Rydberg blockade on a 19-site patch of the square lattice, at detuning Δ = 3

19 atoms sit on a square grid of spacing 1 (dots are empty):
  .  1  2  3  .
  4  .  5  6  7
  8  9 10 11 12
 13 14 15  . 16
  . 17 18 19  .
A radius of 1.2 blockades 24 pairs: 1–2, 2–3, 2–5, 3–6, 4–8, 5–6, 5–10, 6–7, 6–11, 7–12, 8–9, 8–13, 9–10, 9–14, 10–11, 10–15, 11–12, 12–16, 13–14, 14–15, 14–17, 15–18, 17–18, 18–19. No such pair may be doubly excited. In units of half the Rabi frequency, H = −Σ σˣᵢ − Δk on the allowed configurations, where k counts excited atoms and Δ = 3. Bound the lowest energy E₀.

Bounds, including those on Hψ/ψ, ⟨k⟩ and the cliques' levels, are rounded outwards (lower ones down, upper ones up) unless marked ≈. Widths come from the printed bounds.

Keeping the blockade only inside the cliques {1,2}, {3,6}, {4,8}, {5}, {7}, {9}, {10,11}, {12,16}, {13,14}, {15}, {17}, {18,19} enlarges the space, which can only lower the energy. Each clique is then a superatom whose drive grows as √size, with lowest level −(3 + √(9 + 4×2))/2 > −3.562 and −(3 + √(9 + 4×1))/2 > −3.303, so E₀ ≥ −7×3.562 − 5×3.303 = −41.449.

Off-diagonal elements are ≤ 0, so E₀ ≥ min Hψ/ψ for any ψ > 0 (Barta). The N(k) configurations with k excitations leave at most F(k) atoms free to be excited. Take ψ = 2.18ᵏ. Then Hψ/ψ (last column) is lowest for an excited set that leaves the most free:
k | N | such a set | its free atoms | F | −k/2.18 − 3k − 2.18F ≥
0 | 1 | {} | {1…19} | 19 | −41.42
1 | 19 | {1} | {3…19} | 17 | −40.52
2 | 147 | {1,3} | {4,5,7…19} | 15 | −39.62
3 | 607 | {1,3,4} | {5,7,9…19} | 13 | −38.72
4 | 1480 | {1,3,7,16} | {4,5,8,9,10,11,13,14,15,17,18,19} | 12 | −40
5 | 2245 | {1,3,4,7,16} | {5,9,10,11,13,14,15,17,18,19} | 10 | −39.1
6 | 2208 | {1,3,5,7,11,16} | {4,8,9,13,14,15,17,18,19} | 9 | −40.38
7 | 1480 | {1,3,4,5,7,11,16} | {9,13,14,15,17,18,19} | 7 | −39.48
8 | 721 | {1,3,4,5,7,9,11,13} | {15…19} | 5 | −38.57
9 | 265 | {1,3,4,5,7,9,11,13,16} | {15,17,18,19} | 4 | −39.85
10 | 70 | {1,3,4,5,7,9,11,13,15,16} | {17,19} | 2 | −38.95
11 | 12 | {1,3,4,5,7,9,11,13,15,16,17} | {19} | 1 | −40.23
12 | 1 | {1,3,4,5,7,9,11,13,15,16,17,19} | {} | 0 | −41.51
So this ψ gives E₀ ≥ −41.51. From above, ψ = 3.6ᵏ weights the rows by N×12.96ᵏ, mostly k = 8 (1.0%), k = 9 (4.9%), k = 10 (16.7%), k = 11 (37.1%) and k = 12 (40.1%). The unrounded weights give ⟨k⟩ ≥ 11.097, so E₀ ≤ −(3 + 2/3.6)⟨k⟩ ≤ −39.45.

Now let ψ be any function of k. Barta gives E₀ ≥ −39.95 if every ratio r(k) = ψ(k+1)/ψ(k) has F(k)r(k) ≤ 39.95 − 3k − k/r(k−1). Rounding each down:
  r(0) = 39.95/19 → 2.102
  r(1) = (39.95 − 3 − 1/2.102)/17 → 2.145
  r(2) = (39.95 − 6 − 2/2.145)/15 → 2.201
  r(3) = (39.95 − 9 − 3/2.201)/13 → 2.275
  r(4) = (39.95 − 12 − 4/2.275)/12 → 2.182
  r(5) = (39.95 − 15 − 5/2.182)/10 → 2.265
  r(6) = (39.95 − 18 − 6/2.265)/9 → 2.144
  r(7) = (39.95 − 21 − 7/2.144)/7 → 2.24
  r(8) = (39.95 − 24 − 8/2.24)/5 → 2.475
  r(9) = (39.95 − 27 − 9/2.475)/4 → 2.328
  r(10) = (39.95 − 30 − 10/2.328)/2 → 2.827
  r(11) = (39.95 − 33 − 11/2.827)/1 → 3.058
and finally 39.95 − 36 − 12/3.058 ≈ 0.026 ≥ 0. This is a tridiagonal eigenproblem with squared off-diagonals (k+1)F(k) = 19, 34, 45, 52, 60, 60, 63, 56, 45, 40, 22, 12. Rayleigh's upper bound replaces F(k) by its mean (k+1)N(k+1)/N(k), giving 19, 2²×147/19 ≈ 30.9, 3²×607/147 ≈ 37.2, 4²×1480/607 ≈ 39.0, 5²×2245/1480 ≈ 37.9, 6²×2208/2245 ≈ 35.4, 7²×1480/2208 ≈ 32.8, 8²×721/1480 ≈ 31.2, 9²×265/721 ≈ 29.8, 10²×70/265 ≈ 26.4, 11²×12/70 ≈ 20.7, 12²×1/12 ≈ 12.0.

Or each excited atom brings its own factor:
atoms | neighbours | factor | true occupation ≈
1, 4, 16, 19 | 1: {2} | 3.11 | 0.92
3, 7, 13, 17 | 3: {2,6} | 3.11 | 0.92
2, 8, 12, 18 | 2: {1,3,5} | 0.37 | <0.0001
5, 9, 11, 15 | 5: {2,6,10} | 3.11 | 0.92
6, 14 | 6: {3,5,7,11} | 0.37 | <0.0001
10 | 10: {5,9,11,15} | 0.37 | <0.0001
Of the 9256 configurations, none is worse than the first of these three:
  {2,6,8,10,12,14,18} excited, none free: −21 − 7/0.37 ≥ −39.919
  none excited, all free: −12×3.11 − 7×0.37 ≥ −39.910
  {1,3,4,5,7,9,11,13,15,16,17,19} excited, none free: −36 − 12/3.11 ≥ −39.859
So E₀ ≥ −39.919, against −41.51 with one factor.

Barta's and Rayleigh's bounds, each optimized separately, with parameters counted after symmetry and widths relative to the 3.63367 that driving provably gains below −36:
  ψ(k), from the two tridiagonal eigenvalues (12 parameters): [−39.9424, −39.4675], 13%
  a factor per excited atom (6 parameters): [−39.8641, −39.6336], 6.3%
  × a function of k (17 parameters, 0.1 s): [−39.6623, −39.6336], 0.79%
  × a factor per free atom (22 parameters, 1 s): [−39.6348, −39.6336], 0.033%
  × pair factors at distance 2 in the blockade graph (31 parameters, 1 s): [−39.63378, −39.63367], 0.0030%
  eigenvector (all 9256 configurations): [−39.63368, −39.63367]

With 31 parameters, the ψ found by minimizing ⟨H⟩ has min Hψ/ψ ≈ −79.61, while Barta's best ψ has ⟨H⟩ ≈ −39.63367.

Eigenvectors also give E₀ ≥ −36.9028 at Δ = 2.75 and −42.3968 at 3.25. By concavity in Δ, the ground state's ⟨k⟩ lies between 4(39.63367 − 36.9028) = 10.92348 and 4(42.3968 − 39.63367) = 11.05252.